The magnetic field that flips a spin in a two-electron centre of charge 5 with g = 4

In atomic units and in the continuum, two electrons with g-factor 4 have H = Σ ((pᵢ + B × rᵢ/2)²/2 − 5/rᵢ + 2B·sᵢ) + 1/r₁₂. Bound B*, the infimum of the field strengths at which the lowest triplet is below the lowest singlet.

Final and intermediate bounds are rounded outwards (lower ones down, upper ones up), with their coefficients rounded in the safe direction. Gaps come from the printed bounds.

1. Triplets from below. Drop the repulsion, so that a triplet fills two different orbitals. With m the angular momentum along B and ρ the distance from that axis, the field adds mB/2 + B²ρ²/8, so levels with m = 0 can only rise. For m ≠ 0, (m² − 1)/ρ² + B²ρ²/4 ≥ B√(m² − 1) ≥ B(|m| − 1) gives (m/ρ + Bρ/2)² ≥ 1/ρ² − B, so those lie at most B/2 below the field-free 2p level. The two lowest orbitals are at least −25/2 and −25/8 − B/2, and with their spins a triplet has at least −125/8 − 5B/2.

2. A singlet. Two electrons in e^(−4.69r) repel by 5·4.69/8 and have ⟨ρ²⟩ = 2/4.69², so their energy is 4.69² − (10 − 5/8)·4.69 + B²/(2·4.69²) ≤ −21.97 + 0.0228B². Since −21.97 + 0.0228·2.48² ≤ −125/8 − (5/2)·2.48, no triplet is lower up to B = 2.48.

3. Singlets from below. By the diamagnetic inequality, no singlet lies below the field-free ground state. There the repulsion is at least 1/⟨r₁₂⟩ = 16/7 times the projector on the bare 1s² (Bazley), and the next bare level is 75/8 higher. That gives −25 + min(16/7, 75/8) ≥ −22.72.

4. A triplet at B = 4.2. e^(−5r) has 5²/2 − 5·5 + 4.2²/(4·5²) ≤ −12.323, and (x − iy)e^(−3r), with ⟨ρ²⟩ = 6/3², has 3²/2 − 5·3/2 − 4.2/2 + 3·4.2²/(4·3²) ≤ −3.63. They are orthogonal and exchange only lowers their determinant, so by Newton's theorem they repel by at most the second's ⟨1/r⟩ = 3/2. With both spins down the total is at most −12.323 − 3.63 + 1.5 − 8.4 = −22.853 < −22.72, below every singlet.

Result: 2.48 ≤ B* ≤ 4.2. The gap is 41.0% of the upper bound, 4.2.

Second case. Two electrons with g-factor 6 have H = Σ ((pᵢ + B × rᵢ/2)²/2 − 5/rᵢ + 3B·sᵢ) + 1/r₁₂.

1. Triplets from below. The two lowest orbitals are at least −25/2 and −25/8 − B/2, and with their spins a triplet has at least −125/8 − 7B/2.

2. A singlet. Two electrons in e^(−4.69r) repel by 5·4.69/8 and have ⟨ρ²⟩ = 2/4.69², so their energy is 4.69² − (10 − 5/8)·4.69 + B²/(2·4.69²) ≤ −21.97 + 0.0228B². Since −21.97 + 0.0228·1.79² ≤ −125/8 − (7/2)·1.79, no triplet is lower up to B = 1.79.

3. Singlets from below. As in the last case.

4. A triplet at B = 2.7. e^(−5r) has 5²/2 − 5·5 + 2.7²/(4·5²) ≤ −12.427, and (x − iy)e^(−2.6r), with ⟨ρ²⟩ = 6/2.6², has 2.6²/2 − 5·2.6/2 − 2.7/2 + 3·2.7²/(4·2.6²) ≤ −3.661. They are orthogonal and exchange only lowers their determinant, so by Newton's theorem they repel by at most the second's ⟨1/r⟩ = 2.6/2. With both spins down the total is at most −12.427 − 3.661 + 1.3 − 8.1 = −22.888 < −22.72, below every singlet.

Result: 1.79 ≤ B* ≤ 2.7. The gap is 33.7% of the upper bound, 2.7.

Third case. Two electrons with g-factor 10 have H = Σ ((pᵢ + B × rᵢ/2)²/2 − 5/rᵢ + 5B·sᵢ) + 1/r₁₂.

1. Triplets from below. The two lowest orbitals are at least −25/2 and −25/8 − B/2, and with their spins a triplet has at least −125/8 − 11B/2.

2. A singlet. Two electrons in e^(−4.69r) repel by 5·4.69/8 and have ⟨ρ²⟩ = 2/4.69², so their energy is 4.69² − (10 − 5/8)·4.69 + B²/(2·4.69²) ≤ −21.97 + 0.0228B². Since −21.97 + 0.0228·1.14² ≤ −125/8 − (11/2)·1.14, no triplet is lower up to B = 1.14.

3. Singlets from below. As in the last case.

4. A triplet at B = 1.6. e^(−5r) has 5²/2 − 5·5 + 1.6²/(4·5²) ≤ −12.474, and (x − iy)e^(−2.3r), with ⟨ρ²⟩ = 6/2.3², has 2.3²/2 − 5·2.3/2 − 1.6/2 + 3·1.6²/(4·2.3²) ≤ −3.542. They are orthogonal and exchange only lowers their determinant, so by Newton's theorem they repel by at most the second's ⟨1/r⟩ = 2.3/2. With both spins down the total is at most −12.474 − 3.542 + 1.15 − 8 = −22.866 < −22.72, below every singlet.

Result: 1.14 ≤ B* ≤ 1.6. The gap is 28.75% of the upper bound, 1.6.